Moment hierarchy for the spin-1/2 XY model in a field on a modulated square lattice, J = (0.8, 1), h = 2

Spins 1/2 with Pauli matrices X, Y, Z sit on an infinite square lattice with a periodic pattern of couplings. Its 2D cell has three sites (A1, A2, B), and A2(−1,0) is A2 shifted by (−1,0) cells. Each cell's six bonds form two symmetry classes:
class 1, J₁ = 0.8: A1–A2, A1–A2(−1,0) (making chains)
class 2, J₂ = 1: A1–B(0,1), A1–B(−1,1), A2–B, A2–B(1,0) (making one-dimensional strands)
H = Σ J (XᵢXⱼ + YᵢYⱼ) − h Σ Zᵢ counts each bond once, with h = 2. Bound the ground-state energy per site, e.

Bounds and proved ranges are rounded outwards (lower ends down, upper ends up), and a tiny safety margin can shift even round values. Gaps and percentages come from the printed numbers.

Let t₁, t₂ be the means of ⟨XX + YY⟩ over each class and m(A), m(B) those of ⟨Z⟩ over each letter's sites. Then e = (8/15)t₁ + (4/3)t₂ − (4/3)m(A) − (2/3)m(B). Averaged over spin rotations about z, a bond has ⟨XX⟩ = ⟨YY⟩ = t/2. Squares give a first bound. Products are symmetrized, so that anticommuting strings cancel, and a string outside H is bounded by ±1.
Call A1 site 0 and A2, A2(−1,0), B(0,1), B(−1,1) sites 1 to 4, with T₁ = X₀X₁+X₀X₂+Y₀Y₁+Y₀Y₂, T₂ = X₀X₃+X₀X₄+Y₀Y₃+Y₀Y₄ and T₃ = Z₀. For V = −1.8 − 0.2 T₁ − 0.3 T₂ + T₃,
  0 ≤ V² = 3.24 + 0.72 T₁ + 1.08 T₂ − 3.6 T₃ + 0.04 T₁² + 0.12 T₁T₂ − 0.4 T₁T₃ + 0.09 T₂² − 0.6 T₂T₃ + T₃².
On average T₁ = 2t₁, T₂ = 2t₂, T₃ = m(A), T₁² ≤ 12, T₁T₂ ≤ 8, T₁T₃ = 0, T₂² ≤ 12, T₂T₃ = 0 and T₃² = 1, so 1.44 t₁ + 2.16 t₂ − 3.6 m(A) ≥ −6.76.
Call B site 0 and A2, A1(0,−1), A2(−1,0), A1(1,−1) sites 1 to 4, with T₁ = X₀X₁+X₀X₂+X₀X₃+X₀X₄+Y₀Y₁+Y₀Y₂+Y₀Y₃+Y₀Y₄ and T₂ = Z₀. For V = −1.8 − 0.2 T₁ + T₂,
  0 ≤ V² = 3.24 + 0.72 T₁ − 3.6 T₂ + 0.04 T₁² − 0.4 T₁T₂ + T₂².
On average T₁ = 4t₂, T₂ = m(B), T₁² ≤ 40, T₁T₂ = 0 and T₂² = 1, so 2.88 t₂ − 3.6 m(B) ≥ −5.84.
Multiplying by 10/27 and 5/27 and adding gives e ≥ −3.5852.

Any state bounds e from above. These repeat a unit along the given cell vectors, perhaps with commuting or disjoint gates on top, so that interval arithmetic can evaluate them on the infinite lattice.
optimized unit | repeated by | e ≤
six unentangled spins | (1,0) (1,−2) | −2.4032
six spins with 12 commuting gates exp(−iθSᶻSᶻ), one a bond, in local axes | (1,0) (1,−2) | −2.4792
one 16-site and one 2-site cluster | (3,0) (1,−2) | −2.4674
one 16-site and one 2-site cluster joined by three 4-site gates | (3,0) (1,−2) | −2.4924

The matrix ⟨P†Q⟩ over any list of operators is positive semidefinite in every state. A ground state averaged over symmetries keeps its energy, so entries can be equated under translations and 4 point operations, and many vanish or coincide by spin symmetries and time reversal. Optimizing over the remaining entries, or moments, is a semidefinite program, whose dual certificate is verified in interval arithmetic. Lists are centred on A1 and B, with 1 included, and reach is the sum of an operator's sites' distances from the centre, in bonds. For example, with A1, A2, B(0,1), A2(−1,0) as sites 0 to 3, the matrix's real part includes
P \ Q | X₀ | X₁ | X₂ | iZ₀Y₂ | iZ₀Y₃
X₀ | 1 | (1/2)t₁ | (1/2)t₂ | (1/2)t₂ | (1/2)t₁
X₁ | (1/2)t₁ | 1 | ⟨X₁X₂⟩ | 0 | 0
X₂ | (1/2)t₂ | ⟨X₁X₂⟩ | 1 | −⟨Z₀Z₂⟩ | 0
iZ₀Y₂ | (1/2)t₂ | 0 | −⟨Z₀Z₂⟩ | 1 | ⟨Y₂Y₃⟩
iZ₀Y₃ | (1/2)t₁ | 0 | 0 | ⟨Y₂Y₃⟩ | 1

rung | operators added (how many at each centre) | moments | e ≥ | relative gap to −2.4924 | uncertified t₁, t₂, m(A), m(B) | seconds
1 | X, Y, Z to reach 1 (15+15); H's own bond strings to reach 1 (8+8) | 27 | −2.9624 | 19% | −1.16, −1.16, 0.39, 0.39 | <0.1
2 | X, Y, Z to reach 2 (39+39); H's own bond strings to reach 3 (32+32) | 169 | −2.9584 | 19% | −1.18, −1.18, 0.38, 0.38 | <0.1
3 | other Pauli strings on bonds to reach 1 (28+28) | 252 | −2.6371 | 5.8% | −0.93, −0.97, 0.44, 0.39 | 0.1
4 | products of spins two steps apart to reach 2 (126+126) | 831 | −2.5713 | 3.2% | −0.86, −0.91, 0.47, 0.41 | 0.8
5 | three-spin products to reach 2 (162+162) | 1040 | −2.5687 | 3.1% | −0.86, −0.91, 0.47, 0.41 | 3
6 | X, Y, Z to reach 4 (123+123); H's own bond strings to reach 5 (72+72) | 4100 | −2.5415 | 2.0% | −0.83, −0.89, 0.47, 0.41 | 21
Three-spin products live on connected triples.

Starting from rung 5's −2.5687, each group of operators is either dropped or extended by one shell, and the extensions' gains were used to choose rung 6:
operators | e ≥ if dropped | next reach (how many) | moments | e ≥ if extended
X, Y, Z | −2.5697 | 3 (75+75) | 1835 | −2.5515
H's own bond strings | −2.5694 | 5 (72+72) | 2051 | −2.5564
other Pauli strings on bonds | −2.5693 | 3 (112+112) | 2184 | −2.5678
products of spins two steps apart | −2.6032 | not run | – | –
three-spin products | −2.5713 | 3 (486+486) | 3013 | −2.5663
Dropping products of spins two steps apart costs most, 0.0345 or 45% of that rung's gap. Of the extensions that were run, that of X, Y, Z gains most, 0.0172 or 23% of that rung's gap. Adding other Pauli strings on bonds gained 0.3213 at first, but only 0.0006 of that is lost by dropping them now.

Rung 6 raises the −3.5852 worked out above to −2.5415, with a separate certificate that isn't printed. So −2.5415 ≤ e ≤ −2.4924, which is 0.0892 to 0.1383 below the unentangled state's −2.4032. Diagonalizing 12 sites with periods (2,0) (1,−2) gives an uncertified −2.5720, which the lower bound rules out for the infinite lattice. Minimizing and maximizing a mean under rung 5 and e ≤ −2.4924 bounds it too.
symmetry-averaged mean | rung 6, uncertified | best trial state | proved range
t₁ | −0.833 | −0.760 | −1.113 to −0.508
t₂ | −0.893 | −0.854 | −1.089 to −0.639
m(A) | 0.472 | 0.495 | not run
m(B) | 0.414 | 0.432 | 0.073 to 0.702
XX on A1–B (2 steps) | 0.393 | not run | 0.247 to 0.525
XX on A1–A1(1,0) (2 steps) | 0.387 | not run | 0.250 to 0.530
XX on A1–A1(0,1) (3 steps) | −0.364 | not run | −0.522 to −0.159
XX on A1–A2(1,0) (3 steps) | −0.365 | not run | not run
XX on A1–A2(0,−1) (4 steps) | 0.374 | not run | not run

At other values of h, rung 5 and a state with commuting gates, its repeating unit and angles chosen afresh for each row, give these bounds, beside the rung's uncertified means:
h | e ≥ | e ≤ | relative gap | t₁ | t₂ | m(A) | m(B) | XX on A1–B
0.5 | −2.1613 | −2.0439 | 5.7% | −1.11 | −1.14 | 0.11 | 0.09 | 0.48
1 | −2.2402 | −2.1293 | 5.2% | −1.06 | −1.10 | 0.22 | 0.19 | 0.47
1.5 | −2.3745 | −2.2734 | 4.4% | −0.98 | −1.02 | 0.34 | 0.29 | 0.45
2.5 | −2.8254 | −2.7505 | 2.7% | −0.70 | −0.75 | 0.59 | 0.54 | 0.35
3 | −3.1469 | −3.0921 | 1.8% | −0.52 | −0.57 | 0.72 | 0.68 | 0.27
4 | −4.0001 | −3.9999 | 0.0050% | 0.00 | 0.00 | 1.00 | 1.00 | 0.00